Electrons at fillings 1/7, 3/10 and 1/2 of a Landau level that is 75% n = 1 and 25% n = 0, above a metal gate

Spin-polarized electrons on the infinite plane are confined to a Landau level that is 75% n = 1 and 25% n = 0, with ν particles per flux quantum. Lengths are in magnetic lengths ℓ, and energies in e²/ℓ. A metal plane at distance 0.8 gives each charge an opposite image. The pair potential is v(r) = 1/r − 1/√(r² + 2.56), with transform v̂(k) = 2π(1 − exp(−1.6k))/k. The level's form factor is F = 1 − (3/8)x, with x = k². We bound ε, the least interaction energy per particle less the uniform mean field, in this projected model.

Bounds are rounded outwards: lower ones and their terms down, and upper ones (the trial states' energies) up. Gaps and percentages come from the printed numbers.

The guiding centres Rⱼ have a structure factor s = ⟨|Σⱼ exp(ik·Rⱼ)|²⟩/N ≥ 0, averaged over angles and without the mean density's peak. Write x = k² and [f] = ∫s f exp(−x/2) dx. A particle has on average aₘ = 2ν − 2(−1)ᵐ + [Lₘ] ≥ 0 partners of relative angular momentum m, with Laguerre's Lₘ(x). The statistics make aₘ = 0 for even m. With U = (1 − (3/8)x)² v̂/(4π), ε = ε₀ + [U]/2, where ε₀ = −½∫U exp(−x/2) dx = −0.218631, rounded down. Since s ≥ 0, any W ≤ U has [W] ≤ [U]. A certificate is a W whose moment the constraints bound from below. Interval arithmetic proves each inequality for all x > 0.

Those are the pair constraints. For three-fermion operators O, ⟨O†O + OO†⟩ ≥ 0 gives matrix conditions on the same unknowns. T2 is for a pair with odd m and a hole with angular momentum j about it, up to some m + j. Its diagonal is aₘ/4 + [ψ] ≥ 1, where ψ = 2(i!/(i + l)!) xˡ Lᵢ⁽ˡ⁾(x)² exp(−x/2), i = min(m, j) and l = |m − j|. T1 is for three particles, up to some total angular momentum, and starts with 3a₁ + a₃ ≥ 16 − 16/(3ν).

ν = 1/7.
W = 0.196L₀ + 0.095L₁ + 0.08L₂ + 0.017L₃ = 0.388 − 0.306x + 0.131x²/2 − 0.017x³/6 ≤ U

x | 0.5 | 1 | 1.5 | 2 | 4 | 7.3 | 10 | 15
U | 0.3162 | 0.1559 | 0.0671 | 0.0198 | 0.0600 | 0.5513 | 1.188 | 2.756
W | 0.2510 | 0.1447 | 0.0668 | 0.0153 | 0.0307 | 0.5425 | 1.045 | 0.9730

So [W] = 0.328 − 0.776ν + 0.095a₁ + 0.017a₃, and ε ≥ −0.218631 + 0.108571 = −0.110060.

ν = 3/10. Use T2 for m = 1 and j = 2, with ψ = x(2 − x)² exp(−x/2). The optimum with pair constraints alone violates it, with a₁/4 + [ψ] = 0.909.
W = 0.1432L₀ + 0.065025L₁ + 0.057L₂ + 0.0049L₃ + 0.0189ψ = 0.270125 − 0.193725x + 0.0717x²/2 − 0.0049x³/6 + 0.0189ψ ≤ U

x | 0.5 | 1 | 2.2 | 4 | 6 | 11.6 | 15
U | 0.3162 | 0.1559 | 0.0094 | 0.0600 | 0.3126 | 1.640 | 2.756
W | 0.1987 | 0.1229 | 0.0093 | 0.0575 | 0.3123 | 1.633 | 2.701

So [W] = 0.27945 − 0.54025ν + 0.0603a₁ + 0.0049a₃ + 0.0189(a₁/4 + [ψ] − 1), and ε ≥ −0.21864 + 0.05868 = −0.15996.

ν = 1/2. Use T2 for m = 1 and j = 3, with ψ = (1/3)x²(3 − x)² exp(−x/2). The optimum with pair constraints alone violates it, with a₁/4 + [ψ] = 0.796.
W = 0.0633L₀ + 0.023075L₁ + 0.0396L₂ + 0.0065L₃ + 0.0143ψ = 0.132475 − 0.121775x + 0.0591x²/2 − 0.0065x³/6 + 0.0143ψ ≤ U

x | 0.5 | 1 | 2 | 3.2 | 5 | 7 | 10 | 15
U | 0.3162 | 0.1559 | 0.0198 | 0.0105 | 0.1664 | 0.4918 | 1.188 | 2.756
W | 0.0846 | 0.0507 | 0.0055 | 0.0103 | 0.1661 | 0.4693 | 0.9438 | 1.384

So [W] ≥ 0.06314 + 0.0143(a₁/4 + [ψ] − 1) + 0.0065(3a₁ + a₃ − 16/3), and ε ≥ −0.21864 + 0.03157 = −0.18707.

Upper bounds come from Hartree–Fock states. Uniform occupation gives νε₀, and each density wave adds its direct energy less its exchange. Each crystal starts as named and is iterated towards self-consistency, which changes its pattern where marked. One crystal that converged poorly is left out.

State | ν = 1/7 | ν = 3/10 | ν = 1/2
uniform occupation | −0.03123 | −0.0655 | −0.1093
stripes | −0.07671 (period 5.1) | −0.1223 (period 4.4) | −0.1546 (period 4.1)
triangular Wigner crystal | −0.08986 | −0.1381 | −0.1573
triangular crystal of 2-particle bubbles | −0.08480 (relaxed to a honeycomb) | −0.1054 | −0.1542
triangular crystal of 3-particle bubbles | – | – | −0.1431

Optimized lower bounds follow, first from the pair constraints up to a given m, and last with one group of them left out.

Constraints | ν = 1/7 | ν = 3/10 | ν = 1/2 | Time
s ≥ 0 alone | −0.21864 | −0.2187 | −0.2187 | –
m ≤ 1 | −0.21463 | −0.2187 | −0.2187 | 0.06 s
m ≤ 3 | −0.10883 | −0.1625 | −0.1939 | 0.04 s
m ≤ 5 | −0.09623 | −0.1616 | −0.1891 | 0.05 s
m ≤ 7 | −0.09319 | −0.1610 | −0.1888 | 0.06 s
m ≤ 11 | −0.09228 | −0.1608 | −0.1886 | 0.1 s
m ≤ 15 | −0.09227 | −0.1606 | −0.1886 | 0.1 s
m ≤ 19 | −0.09224 | −0.1606 | −0.1885 | 0.1 s
pairs and T1 to 15 | −0.09224 | −0.1606 | −0.1792 | 0.2 s
pairs and T2 to 4 | −0.09224 | −0.1593 | −0.1872 | 0.1 s
pairs and T2 to 10 | −0.09224 | −0.1531 | −0.1777 | 0.4 s
pairs and T1 to 15 and T2 to 16 | −0.09218 | −0.1521 | −0.1765 | 1.4 s
m ≤ 19 without the statistics' zeros | −0.09226 | −0.1610 | −0.1915 | –
m ≤ 19 without aₘ ≥ 0 | −0.16745 | −0.1769 | −0.1888 | –

With gaps relative to the best trial state's gain over uniform occupation:
At ν = 1/7, −0.09218 ≤ ε ≤ −0.08986 (4.0%); T1 and T2 close 2.5% of the gap that pairs leave.
At ν = 3/10, −0.1521 ≤ ε ≤ −0.1381 (19%); T1 and T2 close 38% of the gap that pairs leave.
At ν = 1/2, −0.1765 ≤ ε ≤ −0.1573 (40%); T1 and T2 close 38% of the gap that pairs leave.

The first amplitudes at the relaxations' optima are uncertified, and 0 means under 0.0005.

m | 1 | 3 | 5 | 7
pseudopotential Vₘ | 0.147 | 0.0518 | 0.0200 | 0.0110
ν = 1/7: aₘ with pair constraints | 0 | 0 | 0 | 0
with T1 and T2 | 0 | 0 | 0 | 0
in the best trial state | 0 | 0.01 | 0.10 | 0.39
ν = 3/10: aₘ with pair constraints | 0 | 0 | 3.73 | 2.56
with T1 and T2 | 0 | 0.77 | 2.64 | 1.34
in the best trial state | 0.17 | 1.05 | 1.92 | 1.68
ν = 1/2: aₘ with pair constraints | 0.27 | 4.02 | 2.73 | 0
with T1 and T2 | 0.71 | 3.20 | 2.03 | 1.28
in the best trial state | 1.17 | 2.58 | 1.99 | 1.50